Sums of squares for a spin-½ chain with XIX, ZZ and Z terms

Each site n ∈ ℤ has a spin ½, with Pauli matrices Xₙ, Yₙ, Zₙ, and

H = Σₙ [−XₙXₙ₊₂ + 0.5 ZₙZₙ₊₁ − 2 Zₙ].

Bound the ground-state energy per site, e, by writing H as a constant plus squares.

Bounds are rounded outwards (lower ones down, upper ones up), but values after ≈ are rounded to the nearest. Gaps come from the printed numbers, unless stated otherwise.

Term by term, e ≥ −3.5. Anticommuting terms do better: (−X₁X₃ − 2Z₁)² = 5, which leaves 0.5Z₁Z₂, so e ≥ −√5 − 0.5 ≥ −2.737.

A square A†A has a nonnegative mean, and a Pauli string's lies in [−1, 1]. Write ≃ for equality once summed over translates.
A = 3 − 3Z₁ + Z₁Z₂ − 2X₁X₃ has A†A = 23 − 18Z₁ − 6Z₂ + 6Z₁Z₂ − 12X₁X₃ ≃ 23 − 24Z₁ + 6Z₁Z₂ − 12X₁X₃.
The summand of H is then ≃ (1/12) A†A − 23/12, so e ≥ −23/12 ≈ −1.9167.

A better choice:
B = 8 + Z₂ − 5Z₃ + Z₃Z₄ − 9X₁X₃ − 5iY₁X₃ has B†B = 197 − 90Z₁ + 16Z₂ − 80Z₃ − 10Z₄ − 10Z₂Z₃ + 16Z₃Z₄ − 144X₁X₃ − 50Y₁Y₃ − 18X₁Z₂X₃ + 2Z₂Z₃Z₄ + 10Y₁Y₃Z₄ ≃ 197 − 164Z₁ + 6Z₁Z₂ − 144X₁X₃ − 50Y₁Y₃ − 18X₁Z₂X₃ + 2Z₁Z₂Z₃ + 10Y₁Y₃Z₄.
C = 9 − 8Z₃ − 2Z₄ + 3Z₃Z₄ + 2Y₁Y₃ − 4X₃X₅ has C†C = 178 − 156Z₃ − 84Z₄ + 86Z₃Z₄ + 36Y₁Y₃ − 72X₃X₅ + 16X₃Z₄X₅ − 8Y₁Y₃Z₄ ≃ 178 − 240Z₁ + 86Z₁Z₂ − 72X₁X₃ + 36Y₁Y₃ + 16X₁Z₂X₃ − 8Y₁Y₃Z₄.
The summand of H is then ≃ 0.00411 B†B + 0.00553 C†C − 1.79401 + 0.00124 Z₁ − 0.00024 Z₁Z₂ − 0.01 X₁X₃ + 0.00642 Y₁Y₃ − 0.0145 X₁Z₂X₃ − 0.00822 Z₁Z₂Z₃ + 0.00314 Y₁Y₃Z₄, so e ≥ −1.83777, after subtracting the sizes of the leftover strings.

Matrix-product states of bond dimension χ give e ≤ −1.716 (χ = 2), −1.743 (χ = 4) and −1.746 (χ = 8 to 32). From its unrounded means, the best has ⟨B†B⟩ = 8.9 and ⟨C†C⟩ = 5.1. With their weights these contribute 0.037 + 0.028 = 0.065 to its excess of about 0.092 over −1.83777, and the leftover strings the rest. The best product state found has −1.6667, which puts the correlation energy at about 0.0793. Gaps to −1.746 below are fractions of that.

A semidefinite program finds the best squares built from all strings, of limited length, in a window of sites, with leftover terms of H bounded by their size:

most factors | most sites spanned | window | strings | e ≥ | gap | time
1 | 1 | 4 | 13 | −2.141 | 498% | 0.01 s
1 | 1 | 12 | 37 | −2.061 | 397% | 0.01 s
2 | 2 | 4 | 40 | −1.892 | 184% | 0.01 s
2 | 2 | 10 | 112 | −1.793 | 59% | 0.05 s
2 | 3 | 6 | 100 | −1.805 | 74% | 0.04 s
3 | 3 | 4 | 112 | −1.892 | 184% | 0.03 s
3 | 3 | 6 | 208 | −1.805 | 74% | 0.1 s
2 | 3 | 10 | 184 | −1.768 | 28% | 0.1 s
3 | 3 | 8 | 304 | −1.777 | 39% | 0.5 s
3 | 3 | 12 | 496 | −1.761 | 19% | 4 s
3 | 4 | 6 | 397 | −1.805 | 74% | 0.6 s
4 | 4 | 6 | 640 | −1.805 | 74% | 2 s

So −1.761 ≤ e ≤ −1.746. The lower bound comes from the row (3, 3, 12), by a separate certificate that is not printed. The row (2, 3, 10) falls from −1.768 to −1.770 when the squares may not use XₙXₙ₊₂ anywhere, −1.770 without Zₙ, −1.769 without XₙYₙ₊₂, −1.769 without YₙXₙ₊₂, −1.769 without the identity and −1.769 without YₙYₙ₊₂. Dropping Yₙ or Xₙ alone widens its unrounded gap by under 3%. Other strings, which it uses no more than these, were not tested.

uncertified mean | best row's optimum | trial state
XₙXₙ₊₂ | 0.528 | 0.485
ZₙZₙ₊₁ | 0.520 | 0.573
Zₙ | 0.746 | 0.774
YₙYₙ₊₂ | −0.262 | −0.277
XₙZₙ₊₁Xₙ₊₂ | 0.446 | 0.414
ZₙZₙ₊₁Zₙ₊₂ | 0.481 | 0.544
YₙYₙ₊₂Zₙ₊₃ | −0.199 | −0.222